Free energy of the four-level solid-on-solid model on the pyrochlore lattice

The infinite pyrochlore lattice has sites A, B, C and D in each cell (x,y,z). The bonds are A–B, A–B(−1,0,0), A–C, A–C(0,−1,0), A–D, A–D(0,0,−1), B–C, B–C(1,−1,0), B–D, B–D(1,0,−1), C–D, C–D(0,1,−1) and their translates, where a bare letter means cell 0. Each site has a height h = 0 to 3, with steps gᵢⱼ = |hᵢ − hⱼ|, and eᵢ is 1 at either wall (h = 0 or 3) and 0 between them. The Boltzmann weight has a factor (7/8)^gᵢⱼ for each bond and 3^eᵢ for each site. Z sums these weights on a box of N sites with free boundaries. Bound p = lim (ln Z)/N, which is −βf per site.

Bounds are rounded outwards (lower ones down, upper ones up). Gaps and percentages come from the printed numbers.

Give the states 0, 1, 2, 3 independent probabilities (5/14, 1/7, 1/7, 5/14) on every site. By Gibbs–Bogoliubov, p is at least any state's entropy plus its mean log weight, here 1.2914 + (417/98) ln(7/8) + (5/7) ln 3, so p ≥ 1.5079.

Order the sites by z, then y, then x, then letter, and write the weight as a product of one factor W per site, which depends on that site and on a few earlier ones, its shield. Summing over the last site turns its W into a number R(shield), and so on backwards, so each site multiplies Z by between min R and max R. Moving a positive factor from some sites in one W to their translates in another leaves p unchanged, and can make R more even. Each site is numbered 0, and its shield 1, 2, … is the first k of its list.
A: B(−1,0,0), C(0,−1,0), D(0,0,−1), D(0,1,−1), C(1,−1,0), D(1,0,−1)
B: A, C(1,−1,0), D(1,0,−1), D(0,1,−1), D(1,1,−1), C(2,−1,0)
C: B, A, D(0,1,−1), D(0,2,−1), D(−1,2,−1), D(1,1,−1)
D: C, B, A, D(−1,0,0), D(1,−1,0), D(0,−1,0)
Shield states are listed up to reflecting the heights.

With nothing moved, only the sites that interact with site 0 matter.
A: W = (7/8)^(g₀₁ + g₀₂ + g₀₃) · 3^e₀. The 32 sums run from R(003) = 2.010 + 0.586 + 0.513 + 1.346 = 4.455 to R(111) = 2.010 + 1 + 0.670 + 1.346 = 5.026.
B: W = (7/8)^(g₀₁ + g₀₂ + g₀₃) · 3^e₀. The 32 sums run from R(003) = 2.010 + 0.586 + 0.513 + 1.346 = 4.455 to R(111) = 2.010 + 1 + 0.670 + 1.346 = 5.026.
C: W = (7/8)^(g₀₁ + g₀₂ + g₀₃) · 3^e₀. The 32 sums run from R(003) = 2.010 + 0.586 + 0.513 + 1.346 = 4.455 to R(111) = 2.010 + 1 + 0.670 + 1.346 = 5.026.
D: W = (7/8)^(g₀₁ + g₀₂ + g₀₃) · 3^e₀. The 32 sums run from R(003) = 2.010 + 0.586 + 0.513 + 1.346 = 4.455 to R(111) = 2.010 + 1 + 0.670 + 1.346 = 5.026.
Hence, rounding outwards, 4.455 × 4.455 × 4.455 × 4.455 ≤ e^(4p) ≤ 5.027 × 5.027 × 5.027 × 5.027, and 1.494 ≤ p ≤ 1.615.

At k = 3, move factors from 2,3 of D to 0,1 of B; 1,2 of D to 0,1 of C and 1,3 of D to 0,2 of C.
A: W = (7/8)^(g₀₁ + g₀₂ + g₀₃) · 3^e₀. The 32 sums run from R(003) = 2.010 + 0.586 + 0.513 + 1.346 = 4.455 to R(111) = 2.010 + 1 + 0.670 + 1.346 = 5.026.
B: W = (7/8)^(g₀₁ + g₀₂ + g₀₃) · 3^e₀ · (46/47)^g₀₁. The 32 sums run from R(033) = 1.346 + 0.502 + 0.562 + 1.884 = 4.294 to R(000) = 3.0000 + 0.6557 + 0.4299 + 0.8456 ≈ 4.931.
C: W = (7/8)^(g₀₁ + g₀₂ + g₀₃) · 3^e₀ · (46/47)^(g₀₁ + g₀₂). The 32 sums run from R(030) = 1.884 + 0.550 + 0.481 + 1.262 = 4.177 to R(000) = 3.0000 + 0.6417 + 0.4118 + 0.7928 ≈ 4.846.
D: W = (7/8)^(g₀₁ + g₀₂ + g₀₃) · 3^e₀ · (47/46)^(g₁₂ + g₁₃ + g₂₃). The 32 sums run from R(000) = 3.000 + 0.670 + 0.449 + 0.902 = 5.021 to R(012) = 2.1903 + 0.8344 + 0.7301 + 1.4673 ≈ 5.222.
Hence, rounding outwards, 4.455 × 4.294 × 4.176 × 5.020 ≤ e^(4p) ≤ 5.027 × 4.932 × 4.847 × 5.223, and 1.498 ≤ p ≤ 1.611.

Next, arbitrary moved factors are optimized for each side separately, the lower one by a local search. The upper bound is then the Markov entropy decomposition, which replaces the entropy per site by that of a site given its shield. Gaps are relative to Δ = p − 1.4349, the gain over uniformly random states, which is 0.117 at the midpoint of the best bounds.
k | shield states | p ≥ | p ≤ | gap/Δ | time
3 | 128 | 1.529 | 1.579 | 43% | 0.2 s
4 | 512 | 1.536 | 1.568 | 27% | 0.4 s
5 | 2,048 | 1.539 | 1.565 | 22% | 2 s
6 | 8,192 | 1.546 | 1.557 | 9.4% | 10 s

The Bethe approximation, 1.5432, lies 2.4% of Δ below the best lower bound. At k = 4, the upper bound is 1.615 with nothing moved, 1.614 with one-site factors and 1.568 with pairs, as with all factors.

The local distribution that attains the k = 6 upper bound has, uncertified, ⟨gᵢⱼ⟩ = 1.130 and ⟨eᵢ⟩ = 0.732, against 1.418 and 0.714 in the product state. With the weight 3^(eᵢ) changed to w^(eᵢ), the bounds on p are these.
w | product state ≥ | k = 4 ≥ | k = 4 ≤
3/2 | 1.088 | 1.106 | 1.124
2 | 1.245 | 1.267 | 1.291
5/2 | 1.384 | 1.410 | 1.438
3 | 1.507 | 1.536 | 1.568
4 | 1.719 | 1.752 | 1.789
5 | 1.896 | 1.931 | 1.972
8 | 2.298 | 2.335 | 2.382